A local energy with a node for a cosine potential between two walls

(a) A particle on 0 < θ < π, with ψ = 0 at both ends, has H = −d²/dθ² + V with V = −2 cos θ − cos 2θ (ħ²/2m = 1). E₀ < E₁ < … are its levels. Bound the excited level E₁.
(b) As in (a), with V = −4 cos θ − cos 2θ.
(c) As in (a), with V = −6 cos θ − cos 2θ.

Bounds are rounded outwards (lower ones down, upper ones up). Gaps and percentages come from the rounded numbers as printed.

(a) Writing ψ = f(θ) sin θ turns H into −∇² + V on f, where ∇²f = f″ + 2f′ cot θ, with weight sin²θ, and V gains the constant 1. With c = cos θ ∈ [−1, 1] and the constant 1 included, V = −2c² − 2c + 2.

Let ξ = P exp(−∫W dθ) have one node in 0 < θ < π. States that vanish at ξ's node form a subspace of codimension one, on which Barta's argument works on each side, so E₁ ≥ inf U with U = Hξ/ξ = V + div W − W² + (2WP′ − ∇²P)/P and div W = W′ + 2W cot θ. W is chosen to cancel the pole, and primes mean d/dθ.

Take P = c − 1/4 and W = (2/5) sin θ. Then
  2WP′ − ∇²P = 4c²/5 + 3c − 4/5 = (4c/5 + 16/5)(c − 1/4)
  V + div W − W² = −46c²/25 − 4c/5 + 46/25
  U = 126/25 − 46c²/25
  U − 16/5 = 46/25 − 46c²/25 = (46/25)(1 − c²) ≥ 0
so E₁ ≥ 16/5 = 3.2.

Upper bound. The eigenvalues of H on any two-dimensional subspace, its Ritz values, lie above E₀ and E₁ in turn. Take φ = 1 and the orthogonal χ = c. Matrix elements are taken as (g, Hh) = ∫(g′h′ + Vgh). Averaging over the normalized measure, ⟨cⁿ⁺²⟩/⟨cⁿ⟩ = (n + 1)/(n + 4) and odd moments vanish, so ⟨c²⟩ = 1/4 and ⟨c⁴⟩ = 1/8. Then
  (φ, Hφ) = ⟨−2c² − 2c + 2⟩ = −1/2 + 2 = 3/2
  (φ, Hχ) = ⟨−2c³ − 2c² + 2c⟩ = −1/2
  (χ, Hχ) = ⟨−2c⁴ − 2c³ + c² + 1⟩ = −1/4 + 1/4 + 1 = 1
  ‖χ‖² = ⟨c²⟩ = 1/4
The Ritz values solve (E − 3/2)(E − 4) = 1, so E₀ ≤ 11/4 − √((5/4)² + 1) = 11/4 − √41/4 < 1.15 and E₁ ≤ 11/4 + √((5/4)² + 1) = 11/4 + √41/4 < 4.36.

So 3.20 ≤ E₁ ≤ 4.36, a gap of 37% of the spacing E₁ − E₀ (3.14). Numerically (uncertified) E₁ ≈ 4.196. On the same scale the lower bound misses it by 32%, and the upper by 5.2%.

(b) With c = cos θ ∈ [−1, 1] and the constant 1 included, V = −2c² − 4c + 2.

Take P = c − 7/16 and W = (56/69) sin θ. Then
  2WP′ − ∇²P = 112c²/69 + 3c − 112/69 = (112c/69 + 256/69)(c − 7/16)
  V + div W − W² = −6386c²/4761 − 36c/23 + 6386/4761
  U = −6386c²/4761 + 4c/69 + 24050/4761
  U − 84/23 = −6386c²/4761 + 4c/69 + 6662/4761 = (c + 1)(6662/4761 − 6386c/4761) ≥ 0
so E₁ ≥ 84/23 > 3.65.

Upper bound. Take φ = 1 and the orthogonal χ = c. Averaging over the normalized measure, ⟨cⁿ⁺²⟩/⟨cⁿ⟩ = (n + 1)/(n + 4) and odd moments vanish, so ⟨c²⟩ = 1/4 and ⟨c⁴⟩ = 1/8. Then
  (φ, Hφ) = ⟨−2c² − 4c + 2⟩ = −1/2 + 2 = 3/2
  (φ, Hχ) = ⟨−2c³ − 4c² + 2c⟩ = −1
  (χ, Hχ) = ⟨−2c⁴ − 4c³ + c² + 1⟩ = −1/4 + 1/4 + 1 = 1
  ‖χ‖² = ⟨c²⟩ = 1/4
The Ritz values solve (E − 3/2)(E − 4) = 4, so E₀ ≤ 11/4 − √((5/4)² + 4) = 11/4 − √89/4 < 0.40 and E₁ ≤ 11/4 + √((5/4)² + 4) = 11/4 + √89/4 < 5.11.

So 3.65 ≤ E₁ ≤ 5.11, a gap of 33% of the spacing E₁ − E₀ (4.41). Numerically (uncertified) E₁ ≈ 4.544. On the same scale the lower bound misses it by 20%, and the upper by 13%.

(c) With c = cos θ ∈ [−1, 1] and the constant 1 included, V = −2c² − 6c + 2.

Take P = c − 14/25 and W = (175/143) sin θ. Then
  2WP′ − ∇²P = 350c²/143 + 3c − 350/143 = (350c/143 + 625/143)(c − 14/25)
  V + div W − W² = −10273c²/20449 − 333c/143 + 10273/20449
  U = −10273c²/20449 + 17c/143 + 99648/20449
  U − 17/4 = −10273c²/20449 + 17c/143 + 50959/81796 = (c + 1)(12704/20449 − 10273c/20449) + 1/572 ≥ 0
so E₁ ≥ 17/4 = 4.25.

Upper bound. Take φ = 1 and the orthogonal χ = c. Averaging over the normalized measure, ⟨cⁿ⁺²⟩/⟨cⁿ⟩ = (n + 1)/(n + 4) and odd moments vanish, so ⟨c²⟩ = 1/4 and ⟨c⁴⟩ = 1/8. Then
  (φ, Hφ) = ⟨−2c² − 6c + 2⟩ = −1/2 + 2 = 3/2
  (φ, Hχ) = ⟨−2c³ − 6c² + 2c⟩ = −3/2
  (χ, Hχ) = ⟨−2c⁴ − 6c³ + c² + 1⟩ = −1/4 + 1/4 + 1 = 1
  ‖χ‖² = ⟨c²⟩ = 1/4
The Ritz values solve (E − 3/2)(E − 4) = 9, so E₀ ≤ −1/2 = −0.5 and E₁ ≤ 6.

So 4.25 ≤ E₁ ≤ 6.00, a gap of 30% of the spacing E₁ − E₀ (5.74). Numerically (uncertified) E₁ ≈ 4.715. On the same scale the lower bound misses it by 8.1%, and the upper by 22%.